The one-dimensional soft-Coulomb model of H₃⁺

Two electrons on a continuous line repel by w(r) = 1/√(r² + 1), in atomic units. Fixed nuclei of charges 1, 1 and 1 at x = −2.25, −0.25 and 2.25 attract each with v(x) = −1/√((x + 2.25)² + 1) − 1/√((x + 0.25)² + 1) − 1/√((x − 2.25)² + 1). E is the lowest singlet. Nuclear repulsion is not included.

Bounds, including those on v, orbital energies and Onsager's cost, are rounded outwards (lower ones down, upper ones up). Gaps and the percentage recovered come from the printed numbers.

Cutting the line at ±9 with Neumann conditions can only lower E, and v ≥ −0.349 outside. With one or two electrons out there, their repulsion dropped and the rest bounded as below, the energy is at least −1.599 − 0.349 = −1.948 or −2 × 0.349 = −0.698. So a lower bound for |x| < 9 holds on the whole line, up to −1.948.

At the nuclei, v(−2.25) = −1 − 1/√5 − 1/√21.25 = −1.664, v(−0.25) = −1/√5 − 1 − 1/√7.25 = −1.819 and v(2.25) = −1/√21.25 − 1/√7.25 − 1 = −1.588. Inside the cuts, orbitals 1 to 4 have energies of at least −1.599, −1.296, −0.988, −0.658. Dropping w gives E ≥ −2 × 1.599 = −3.198.

Onsager: w is positive definite, so the two electrons with countercharges 0.5, 0.8 and 0.5 at −2.25, −0.25 and 2.25 have energy ≥ 0, self-terms included. In place of their repulsion, v becomes −0.5/√((x + 2.25)² + 1) − 0.2/√((x + 0.25)² + 1) − 0.5/√((x − 2.25)² + 1), at a cost of ½(2 + 0.5² + 0.8² + 0.5²)w(0) + 0.4w(2) + 0.4w(2.5) + 0.25w(4.5) ≤ 1.952. The new levels inside the cuts give E ≥ −2 × 0.571 − 1.952 = −3.094, recovering 19% of w's effect (about 0.553).

A preliminary trial state gives E ≤ −2.64. Bazley's inequality w ≥ P[P(w + c)⁻¹P]⁻¹P − c holds for any projection P and shift c > 0. If P keeps the orbital products with energy under the cutoff −2.64 + c, all others stay at or above −2.64, and a finite matrix gives the bound. For the orbitals (1,1) alone, ⟨w⟩ ≈ 0.643 would become 1/1.139 − 0.3 ≈ 0.578 at c = 0.3. The cutoff −2.34 keeps (1,1), (1,2), (1,3) and (2,2), where 1/(w + 0.3) ≈ [[1.139, −0.054, −0.197, −0.197], [−0.054, 1.165, 0.104, 0.078], [−0.197, 0.104, 1.376, 0.269], [−0.197, 0.078, 0.269, 1.397]]. From unrounded entries and orbital energies, H becomes [[−2.580, 0.026, 0.108, 0.107], [0.026, −2.327, −0.055, −0.034], [0.108, −0.055, −2.113, −0.130], [0.107, −0.034, −0.130, −2.133]], which gives −2.647. The best trial state's main configurations in the first eight orbitals have these uncertified weights.
orbitals | energy | in that matrix's lowest state | in the best trial state
(1,1) | −2 × 1.599 = −3.198 | 0.8353 | 0.8214
(2,2) | −2 × 1.296 = −2.592 | 0.0718 | 0.0772
(1,3) | −1.599 − 0.988 = −2.587 | 0.0709 | 0.0756
(1,2) | −1.599 − 1.296 = −2.895 | 0.0220 | 0.0235
(3,3) | −2 × 0.988 = −1.976 | left out | 0.0007
(2,3) | −1.296 − 0.988 = −2.284 | left out | 0.0006
(2,4) | −1.296 − 0.658 = −1.954 | left out | 0.0005
all others | – | under 0.0005 | 0.0005

Rayleigh–Ritz with walls at ±9 gives upper bounds, and gaps are relative to w's effect, 0.553.
c | cutoff | Neumann states | lower | upper | gap | time
0.3 | −2.34 | 4 | −2.6467 | −2.6419 | 0.87% | 40 ms
0.7 | −1.94 | 10 | −2.6453 | −2.6438 | 0.27% | 40 ms
1.5 | −1.14 | 25 | −2.64474 | −2.64422 | 0.094% | 40 ms
3 | 0.36 | 69 | −2.644600 | −2.644507 | 0.017% | 50 ms
10 | 7.36 | 260 | −2.6445736 | −2.6445709 | 0.00049% | 0.12 s
Neumann cuts at ±4 give −2.687 inside and −2.517 outside, and walls there give −2.606. Neumann cuts at ±6 give −2.646 inside and −2.149 outside, and walls there give −2.644. Altogether −2.6445736 ≤ E ≤ −2.6445709.

Moving the three nuclei gives:
spacings | nuclear repulsion | that plus E
1, 1.5 | w(1) + w(1.5) + w(2.5) = 1.6332 | [−1.59008, −1.59007]
1.5, 2 | w(1.5) + w(2) + w(3.5) = 1.2766 | [−1.62884, −1.62883]
2, 2.5 | w(2) + w(2.5) + w(4.5) = 1.03553473 | [−1.6090389, −1.6090361]
2.5, 3 | w(2.5) + w(3) + w(5.5) = 0.8665 | [−1.56929, −1.56928]
3.5, 4 | w(3.5) + w(4) + w(7.5) = 0.6494 | [−1.48496, −1.48495]
So along this path the total has a local minimum between (1, 1.5) and (2, 2.5).